The minimal polynomial of five Pauli strings on two qubits

Each site has a spin ½ with Pauli matrices X, Y, Z, and a string is a product of these. Without writing a matrix, find the lowest eigenvalue E₀ of
  (a) H = 4Z₁X₂ − Y₁X₂ − 3X₁Z₂ + 4Z₁Z₂ − Y₁Z₂
  (b) H = Z₁X₂ + Y₁X₂ − X₁Z₂ − Z₁Z₂ − Y₁Z₂
  (c) H = 3Z₁X₂ − 2Y₁X₂ − 3X₁Z₂ − 2Z₁Z₂ − Y₁Z₂
  (d) H = Z₁X₂ + 2Y₁X₂ + X₁Z₂ + 2Z₁Z₂ + 2Y₁Z₂

Bounds are rounded outwards (lower ones down, upper ones up). Percentages come from the rounded numbers as printed, and are rounded up.

(a) In H², only commuting pairs leave cross terms:
  2(4Z₁X₂)(−3X₁Z₂) = −24Y₁Y₂
  2(4Z₁X₂)(−Y₁Z₂) = 8X₁Y₂
  2(−Y₁X₂)(−3X₁Z₂) = −6Z₁Y₂
  2(−Y₁X₂)(4Z₁Z₂) = −8X₁Y₂
Multiplying on,
  H² = 43 − 24Y₁Y₂ − 6Z₁Y₂
  H³ = 244Z₁X₂ − 61Y₁X₂ − 231X₁Z₂ + 172Z₁Z₂ − 43Y₁Z₂ + 102X₁X₂
  H⁴ = 2461 − 2064Y₁Y₂ − 516Z₁Y₂

Try H⁴ = a + bH + cH² + dH³. Four of the coefficients require
  Y₁Y₂: −24c = −2064
  X₁X₂: 102d = 0
  constant: a + 43c = 2461
  Z₁X₂: 4b + 244d = 0
The only solution is a = −1237, b = 0, c = 86, d = 0, and it fits every string. No lower degree works, so the eigenvalues are exactly the roots of x⁴ − 86x² + 1237. The largest x² is 43 + 6√17 ≈ 67.7386, so E₀ = −√(43 + 6√17).

For comparison, take the state (unnormalized, with Z = 1 on ↑):
  (4 − i)|↑↑⟩ − 7|↑↓⟩ + (7 − i)|↓↑⟩ + (4 + i)|↓↓⟩ on sites 1 and 2, with ⟨X₁Z₂⟩ = 6/7, ⟨Y₁X₂⟩ = 30/133, ⟨Y₁Z₂⟩ = 20/133, ⟨Z₁X₂⟩ = −110/133, ⟨Z₁Z₂⟩ = −65/133
This gives ⟨H⟩ = 4·(−110/133) − 30/133 − 3·(6/7) + 4·(−65/133) − 20/133 = −156/19 ≤ −8.2105. So −8.2304 ≤ E₀ ≤ −8.2303, and that state misses at most 0.25% of E₀.

(b) The cross terms are
  2(Z₁X₂)(−X₁Z₂) = −2Y₁Y₂
  2(Z₁X₂)(−Y₁Z₂) = 2X₁Y₂
  2(Y₁X₂)(−X₁Z₂) = 2Z₁Y₂
  2(Y₁X₂)(−Z₁Z₂) = −2X₁Y₂
Multiplying on,
  H² = 5 − 2Y₁Y₂ + 2Z₁Y₂
  H³ = 7Z₁X₂ + 7Y₁X₂ − 9X₁Z₂ − 5Z₁Z₂ − 5Y₁Z₂ − 4X₁X₂
  H⁴ = 33 − 20Y₁Y₂ + 20Z₁Y₂

Try H⁴ = a + bH + cH² + dH³. Four of the coefficients require
  Y₁Y₂: −2c = −20
  X₁X₂: −4d = 0
  constant: a + 5c = 33
  Z₁X₂: b + 7d = 0
The only solution is a = −17, b = 0, c = 10, d = 0, which fits every string and gives x⁴ − 10x² + 17. The largest x² is 5 + 2√2 ≈ 7.8284, so E₀ = −√(5 + 2√2).

For comparison, take the state:
  7|↑↑⟩ + (−3 + 4i)|↑↓⟩ + (4 + 2i)|↓↑⟩ + (6 − 3i)|↓↓⟩ on sites 1 and 2, with ⟨X₁Z₂⟩ = 116/139, ⟨Y₁X₂⟩ = −86/139, ⟨Y₁Z₂⟩ = 58/139, ⟨Z₁X₂⟩ = −78/139, ⟨Z₁Z₂⟩ = 49/139
This gives ⟨H⟩ = −78/139 − 86/139 − 116/139 − 49/139 − 58/139 = −387/139 ≤ −2.7841. So −2.798 ≤ E₀ ≤ −2.7979, and that state misses at most 0.50% of E₀.

(c) The cross terms are
  2(3Z₁X₂)(−3X₁Z₂) = −18Y₁Y₂
  2(3Z₁X₂)(−Y₁Z₂) = 6X₁Y₂
  2(−2Y₁X₂)(−3X₁Z₂) = −12Z₁Y₂
  2(−2Y₁X₂)(−2Z₁Z₂) = 8X₁Y₂
Multiplying on,
  H² = 27 − 18Y₁Y₂ + 14X₁Y₂ − 12Z₁Y₂
  H³ = 149Z₁X₂ − 118Y₁X₂ − 159X₁Z₂ − 82Z₁Z₂ − 69Y₁Z₂ − 24X₁X₂
  H⁴ = 1393 − 972Y₁Y₂ + 756X₁Y₂ − 648Z₁Y₂

Try H⁴ = a + bH + cH² + dH³. Four of the coefficients require
  Y₁Y₂: −18c = −972
  X₁X₂: −24d = 0
  constant: a + 27c = 1393
  Z₁X₂: 3b + 149d = 0
The only solution is a = −65, b = 0, c = 54, d = 0, which fits every string and gives x⁴ − 54x² + 65. The largest x² is 27 + 2√166 ≈ 52.7682, so E₀ = −√(27 + 2√166).

For comparison, take the state:
  7|↑↑⟩ + (−4 − 2i)|↑↓⟩ + (4 + 2i)|↓↑⟩ + (4 + 6i)|↓↓⟩ on sites 1 and 2, with ⟨X₁Z₂⟩ = 112/141, ⟨Y₁X₂⟩ = 28/47, ⟨Y₁Z₂⟩ = 20/47, ⟨Z₁X₂⟩ = −112/141, ⟨Z₁Z₂⟩ = 61/141
This gives ⟨H⟩ = 3·(−112/141) − 2·(28/47) − 3·(112/141) − 2·(61/141) − 20/47 = −1022/141 ≤ −7.2482. So −7.2642 ≤ E₀ ≤ −7.2641, and that state misses at most 0.23% of E₀.

(d) The cross terms are
  2(Z₁X₂)(X₁Z₂) = 2Y₁Y₂
  2(Z₁X₂)(2Y₁Z₂) = −4X₁Y₂
  2(2Y₁X₂)(X₁Z₂) = −4Z₁Y₂
  2(2Y₁X₂)(2Z₁Z₂) = 8X₁Y₂
Multiplying on,
  H² = 14 + 2Y₁Y₂ + 4X₁Y₂ − 4Z₁Y₂
  H³ = 8Z₁X₂ + 40Y₁X₂ + 24X₁Z₂ + 36Z₁Z₂ + 24Y₁Z₂ − 12X₁X₂
  H⁴ = 232 + 56Y₁Y₂ + 112X₁Y₂ − 112Z₁Y₂

Try H⁴ = a + bH + cH² + dH³. Four of the coefficients require
  Y₁Y₂: 2c = 56
  X₁X₂: −12d = 0
  constant: a + 14c = 232
  Z₁X₂: b + 8d = 0
The only solution is a = −160, b = 0, c = 28, d = 0, which fits every string and gives x⁴ − 28x² + 160 = (x² − 20)(x² − 8). The factor x² − 20 first vanishes at −2√5 ≈ −4.47 and x² − 8 first vanishes at −2√2 ≈ −2.83. The lowest root is −2√5 ≈ −4.4721.

Dividing out that root leaves q(x) = x³ − 2√5 x² − 8x + 16√5, with q(E₀) = −48√5, and the projector on the lowest level is
  q(H)/q(E₀) = (1/4)[1 − (2√5/5)Y₁X₂ − (4√5/15)X₁Z₂ − (√5/3)Z₁Z₂ − (2√5/15)Y₁Z₂ + (1/3)Y₁Y₂ + (2/3)X₁Y₂ − (2/3)Z₁Y₂ + (√5/5)X₁X₂].
Its trace is 4·(1/4) = 1, the number of ground states, and each coefficient in the bracket is that string's mean over them. As a check, ⟨H⟩ = 2·(−2√5/5) − 4√5/15 + 2·(−√5/3) + 2·(−2√5/15) = −2√5.